A donor with 31 nuclei, in a field

An electron spin 1/2 has H = 700 Sᶻ + Σ A S·I (model values, MHz) with 1 × ⁷⁵As (I = 3/2, A = 50), 6 × ²⁹Si (I = 1/2, A = 8) and 24 × ²⁹Si (I = 1/2, A = 6). Bound the lowest energy E at M = Sᶻ + Σ Iᶻ = −10, 0 and 5.

Bounds are rounded outwards (lower ones down, upper ones up), and the pieces' minima and the coefficients in Hψ/ψ are rounded down. Gains and percentages come from the printed bounds.

A star of bonds has no sign problem, so by Perron–Frobenius each group's total spin K is maximal in the lowest state, K = (3/2, 3, 12). Give each a piece A S·K + βSᶻ − μm, with m = Sᶻ + Kᶻ. These sum to H − μM if Σβ = 700 + 2μ, and then E ≥ μM + the sum of their minima. Their lower Breit–Rabi levels are −A/4 − μm − ½√(A²(K+½)² + 2Aβm + β²), or AK/2 ± β/2 − μm in the stretched states m = ±(K+½). With μ = 0, β = (487, 101, 112) gives E ≥ −284.470 − 63.289 − 93.186 = −440.945 at every M.

Barta's bound is E ≥ min Hψ/ψ for any ψ > 0, with the off-diagonal elements made negative. View a group as 2K qubits with n up, and take ψ = Π zⁿ. To the diagonal energy, flip-flops add −Σ|A|z(2K − n)/2 with the electron up, and −Σ|A|n/(2z) with it down.

M = −10. The basis state Sᶻ = −1/2, Kᶻ = (3/2, 1, −12) gives E ≤ −(700 + 50×3/2 + 8×1 − 6×12)/2 = −355.5. With μ = −4.17 the minima are:
  A = 50, β = 345, at m = 1: −12.5 + 4.17 − ½√(100² + 34500 + 345²) ≥ −210.522
  A = 8, β = 125.66, at m = −3/2: −2 − 6.255 − ½√(28² − 3015.84 + 125.66²) ≥ −66.476
  A = 6, β = 221, at m = −21/2: −1.5 − 43.785 − ½√(75² − 27846 + 221²) ≥ −126.864
So E ≥ −210.522 − 66.476 − 126.864 + 41.7 = −362.162. With z = (6.22, 4.31, 1.56), Hψ/ψ is at least:
  electron up, Σn = 6: −417.76 + 180.5n₁ + 21.24n₂ + 7.68n₃, least at (0, 0, 6): −371.68
  electron down, Σn = 7: −264.5 − 29.02n₁ − 4.929n₂ − 4.924n₃, least at (3, 4, 0): −371.276
So E ≥ −371.68 by Barta. Diagonalizing 47 states certifies [−358.725, −358.724], with ⟨Kᶻ⟩ ≈ (1.49, 0.77, −11.76).

M = 0. The basis state Sᶻ = −1/2, Kᶻ = (3/2, 3, −4) gives E ≤ −(700 + 50×3/2 + 8×3 − 6×4)/2 = −387.5. With μ = −3.2 the minima are:
  A = 50, β = 305, at m = 1: −12.5 + 3.2 − ½√(100² + 30500 + 305²) ≥ −192.006
  A = 8, β = 75, at m = 3/2: −2 + 4.8 − ½√(28² + 1800 + 75²) ≥ −42.502
  A = 6, β = 313.6, at m = −9/2: −1.5 − 14.4 − ½√(75² − 16934.4 + 313.6²) ≥ −163.409
So E ≥ −192.006 − 42.502 − 163.409 = −397.917. With z = (5.86, 5.86, 5.86), Hψ/ψ is at least:
  electron up, Σn = 16: −737.56 + 171.5n₁ + 27.44n₂ + 20.58n₃, least at (0, 0, 16): −408.28
  electron down, Σn = 17: −264.5 − 29.267n₁ − 4.683n₂ − 3.512n₃, least at (3, 6, 8): −408.495
So E ≥ −408.495 by Barta. Diagonalizing 56 states certifies [−392.1950, −392.1949], with ⟨Kᶻ⟩ ≈ (1.48, 2.66, −3.65).

M = 5. The basis state Sᶻ = −1/2, Kᶻ = (3/2, 3, 1) gives E ≤ −(700 + 50×3/2 + 8×3 + 6×1)/2 = −402.5. With μ = −2.9 the minima are:
  A = 50, β = 316.2, at m = 1: −12.5 + 2.9 − ½√(100² + 31620 + 316.2²) ≥ −197.751
  A = 8, β = 63, at m = 5/2: −2 + 7.25 − ½√(28² + 2520 + 63²) ≥ −37.391
  A = 6, β = 315, at m = 1/2: −1.5 + 1.45 − ½√(75² + 1890 + 315²) ≥ −163.406
So E ≥ −197.751 − 37.391 − 163.406 − 14.5 = −413.048. With z = (6.3, 7.6, 10), Hψ/ψ is at least:
  electron up, Σn = 21: −1110.4 + 182.5n₁ + 34.4n₂ + 33n₃, least at (0, 0, 21): −417.4
  electron down, Σn = 22: −264.5 − 28.969n₁ − 4.527n₂ − 3.3n₃, least at (3, 6, 13): −421.469
So E ≥ −421.469 by Barta. Diagonalizing 56 states certifies [−407.2080, −407.2079], with ⟨Kᶻ⟩ ≈ (1.48, 2.75, 1.26).

Each bound's distance from the upper end of E's enclosure, relative to that end's gain below the basis state. The last two bounds optimize a log ψ that is quadratic in the n's:
M | gain | pieces | Barta | quadratic, lower | quadratic, upper
−10 | 3.224 | 107% | 402% | −359.69 (30%) | −358.699 (0.78%)
0 | 4.6949 | 122% | 347% | −393.59 (30%) | −392.1859 (0.19%)
5 | 4.7079 | 124% | 303% | −408.50 (27%) | −407.2020 (0.13%)